Two coupled potential curves

(a) A particle on the line with two internal states has H = −d²/dx² + [[V₁, C], [C, V₂]] (ħ²/2m = 1), with V₁ = 4x² + 4x, V₂ = 4x² − 2x and C = 3x. Enclose its lowest energy E₀.
(b) As in (a), with V₂ = 4x² − 2x + 2.
(c) As in (a), with V₂ = 4x² − 2x + 4.

Bounds are rounded outwards (lower ones down, upper ones up). Gaps and percentages come from the rounded numbers as printed.

(a) Each channel obeys −d²/dx² ≥ W′ − W² with a W of its own. So with Uᵢ = Vᵢ + Wᵢ′ − Wᵢ², H ≥ E if U₁ > E and (U₁ − E)(U₂ − E) ≥ C² everywhere.

Take W₁ = W₂ = x + 1/2, and E = −1. Then
  U₁ − E = 3x² + 3x + 7/4 = 3(x + 1/2)² + 1
  U₂ − E = 3x² − 3x + 7/4
  (U₁ − E)(U₂ − E) − C² = 9x⁴ − 15x²/2 + 49/16 = 9(x² − 5/12)² + 3/2
so E₀ ≥ −1.

Take W₁ = 3x/2 + 1 and W₂ = x, and E = −3/4. Then
  U₁ − E = 7x²/4 + x + 5/4 = (7/4)(x + 2/7)² + 31/28
  U₂ − E = 3x² − 2x + 7/4
  (U₁ − E)(U₂ − E) − C² = 21x⁴/4 − x³/2 − 67x²/16 − 3x/4 + 35/16 = (21/4)(x² − x/21 − 1/2)² + (2/7)(x − 7/4)² + 257x²/336
so E₀ ≥ −3/4 = −0.75.

Upper bound. Put exp(−a(x − bᵢ)²/2) in channel i, with overlap exp(−a(b₁ − b₂)²/4). For a = 2, b₁ = −2/3 and b₂ = −2/3, the channels' energies are 1 + 1 − 8/9 = 10/9 and 1 + 1 + 28/9 = 46/9, and their coupling is −2. So E₀ ≤ 28/9 − √(2² + 4) = 28/9 − 2√2 < 0.2827.

So −0.7500 ≤ E₀ ≤ 0.2827, a gap of 52% of the height above the lower adiabatic curve's minimum (2.00). Numerically (uncertified) E₀ ≈ 0.28217. On the same scale the lower bounds −1.0000 and −0.7500 miss it by 64% and 52%, and the upper by 0.027%.

(b) Take W₁ = W₂ = 3x/2 + 1/2, and E = −2/3. Then
  U₁ − E = 7x²/4 + 5x/2 + 23/12 = (7/4)(x + 5/7)² + 43/42
  U₂ − E = 7x²/4 − 7x/2 + 47/12
  (U₁ − E)(U₂ − E) − C² = 49x⁴/16 − 7x³/4 − 181x²/24 + 37x/12 + 1081/144 = (49/16)(x² − 2x/7 − 4/3)² + (3/8)(x + 1)² + 27/16
so E₀ ≥ −2/3 > −0.667.

Take W₁ = 3x/2 + 1 and W₂ = x, and E = −1/5. Then
  U₁ − E = 7x²/4 + x + 7/10 = (7/4)(x + 2/7)² + 39/70
  U₂ − E = 3x² − 2x + 16/5
  (U₁ − E)(U₂ − E) − C² = 21x⁴/4 − x³/2 − 33x²/10 + 9x/5 + 56/25 = (x + 2/3)²[(21/4)(x − 5/7)² + 151/105] + (1/4)(x − 32/45)² + 23/81
so E₀ ≥ −1/5 = −0.2.

For a = 2, b₁ = −2/3 and b₂ = −2/3, the channels' energies are 1 + 1 − 8/9 = 10/9 and 1 + 1 + 46/9 = 64/9, and their coupling is −2. So E₀ ≤ 37/9 − √(3² + 4) = 37/9 − √13 < 0.506.

So −0.200 ≤ E₀ ≤ 0.506, a gap of 36% of the height above the lower adiabatic curve's minimum (1.97). Numerically (uncertified) E₀ ≈ 0.4704. On the same scale the lower bounds −0.667 and −0.200 miss it by 58% and 34%, and the upper by 1.8%.

(c) Take W₁ = W₂ = 3x/2 + 3/4, and E = −1/3. Then
  U₁ − E = 7x²/4 + 7x/4 + 61/48 = (7/4)(x + 1/2)² + 5/6
  U₂ − E = 7x²/4 − 17x/4 + 253/48
  (U₁ − E)(U₂ − E) − C² = 49x⁴/16 − 35x³/8 − 479x²/96 + 367x/96 + 15433/2304 = (x − 3/2)²[(49/16)(x + 11/14)² + 64/105] + (2/35)(x + 13/3)²
so E₀ ≥ −1/3 > −0.334.

Take W₁ = 5x/3 + 1 and W₂ = x + 1/3, and E = 1/5. Then
  U₁ − E = 11x²/9 + 2x/3 + 7/15 = (11/9)(x + 3/11)² + 62/165
  U₂ − E = 3x² − 8x/3 + 211/45
  (U₁ − E)(U₂ − E) − C² = 11x⁴/3 − 34x³/27 − 1477x²/405 + 254x/135 + 1477/675 = (11/3)(x² − 17x/99 − 3/5)² + (1724/2673)(x + 1881/2155)² + 21922/58185
so E₀ ≥ 1/5 = 0.2.

For a = 2, b₁ = −3/5 and b₂ = −4/5, the channels' energies are 1 + 1 − 24/25 = 26/25 and 1 + 1 + 204/25 = 254/25, and their coupling is −21e^(−1/50)/10. So E₀ ≤ 28/5 − √((114/25)² + 441e^(−1/25)/100) < 0.597.

So 0.200 ≤ E₀ ≤ 0.597, a gap of 20% of the height above the lower adiabatic curve's minimum (1.94). Numerically (uncertified) E₀ ≈ 0.5734. On the same scale the lower bounds −0.334 and 0.200 miss it by 47% and 19%, and the upper by 1.2%.